O(3) quantum rotors on the Laves graph

Each site of the infinite Laves graph (the cubic (10,3)-a net) has a unit vector n with 3 components, whose squared angular momentum L² has levels l(l + 1). A site has 3 neighbours.
H = ½ Σ L_i² − 3 Σ_⟨ij⟩ n_i·n_j.
Bound the ground-state energy per site, e.

Bounds are rounded outwards (lower ones down, upper ones up). Gaps come from the printed bounds.

Write the coupling as −(9/2)n·γn, where the matrix γ has 1/3 on bonds. Then −1 ≤ γ ≤ 1, and dropping L² gives e ≥ −9/2. Next give each bond the share |γ_ij| of its ends' kinetic energy. Its ground state is rotation invariant, and there it is |γ_ij| times the pendulum L² − 9 cos θ, with cos θ = n_i·n_j, which is tridiagonal on the zonal harmonics C_l, since cos θ C_l = ((l + 1)C_(l+1) + l C_(l−1))/(2l + 1). Its off-diagonal entries are negative, so putting any positive numbers in place of the C_l bounds it by the least ratio of a row's value to its C_l. Successive ratios C_l/C_(l−1) = 0.586, 0.36, 0.235, 0.163, 0.135, 1, 1, … give at least −5.28. The shares add up to ½ per site, so e ≥ −2.640.

Completing a square gives L_i² ≥ div F_i − F_i² for any tangent field F_i. For a matrix B = b(γ), let F_i be the part of (Bn)_i tangent to the sphere, and s = n_i·(Bn)_i. Then L_i² ≥ 2(B_ii − s) + s² − (Bn)_i², and s² − 2s ≥ −1. What is left of H is a quadratic form in unit vectors, which its extreme eigenvalue bounds, so
e ≥ tr b − 1/2 − ½ max(b² + 9γ),
with the trace taken per site and the maximum over −1 ≤ γ ≤ 1. Closed walks give tr γ² = 3/3² = 1/3, tr γ⁴ = 15/3⁴ and tr γ⁶ = 87/3⁶, while tr γ = tr γ³ = tr γ⁵ = 0.
b = 2.43 − 1.85γ has tr b = 2.43 and b² + 9γ = 5.9049 + 0.009γ + 3.4225γ² ≤ 9.337, so e ≥ −2.739.
b = 2.96 − 1.82γ − 0.81γ² has tr b = 2.69 and b² + 9γ = 8.7616 − 1.7744γ − 1.4828γ² + 2.9484γ³ + 0.6561γ⁴ ≤ 9.109, so e ≥ −2.365.
b = 3.01 − 1.5γ − 0.76γ² − 0.5γ³ has tr b ≈ 2.75667 and b² + 9γ = 9.0601 − 0.03γ − 2.3252γ² − 0.73γ³ + 2.0776γ⁴ + 0.76γ⁵ + 0.25γ⁶ ≤ 9.063, so e ≥ −2.275.
The spherical model's b = √(9 − 9γ) has tr b ≥ 2.8374 by Gauss quadrature, so e ≥ −2.163, which is the spin-wave energy less 1/2, but for rounding and the error of that quadrature.

From above, independent rotors with |ψ|² = exp(κ cos θ) have ⟨cos θ⟩ = m(κ) = coth κ − 1/κ and energy ¼κm − (9/2)m². At κ = 5.4, m = 0.81486 and e ≤ −1.887. If |ψ|² is the distribution of the directions of correlated Gaussian vectors, the bound is only −1.457.

The table collects the lower bounds, by the degree of b. Gaps to −1.887 are relative to the best trial state's |e|, 1.887.
method | e ≥ | gap | seconds
single bonds | −2.640 | 40% | –
degree 1 | −2.739 | 45% | 0.002
degree 2 | −2.365 | 25% | 0.004
degree 3 | −2.275 | 21% | 0.003
degree 5 | −2.199 | 17% | 0.008
degree 8 | −2.171 | 15% | 0.03
square root | −2.163 | 15% | 0.06
So −2.163 ≤ e ≤ −1.887. Second-order perturbation theory gives −(3/2 × 9)/6 ≈ −2.250, below the proved floor. Spin waves give −9/2 + 2.838 ≈ −1.66, above a trial state.

With N components, the coupling scaled as N(N − 1), and the better lower bound's gap relative to the size of the upper bound:
N | factor | e ≥ (bonds) | e ≥ (square root) | e ≤ | state | gap
2 | 1/3 | −0.922 | −0.806 | −0.693 | product | 16%
5 | 10/3 | −8.51 | −6.64 | −5.84 | product | 14%
9 | 12 | −29.97 | −22.69 | −20.05 | Gaussian | 13%
16 | 40 | −98.76 | −73.54 | −68.70 | Gaussian | 7.0%
32 | 496/3 | −405.45 | −298.63 | −288.66 | Gaussian | 3.5%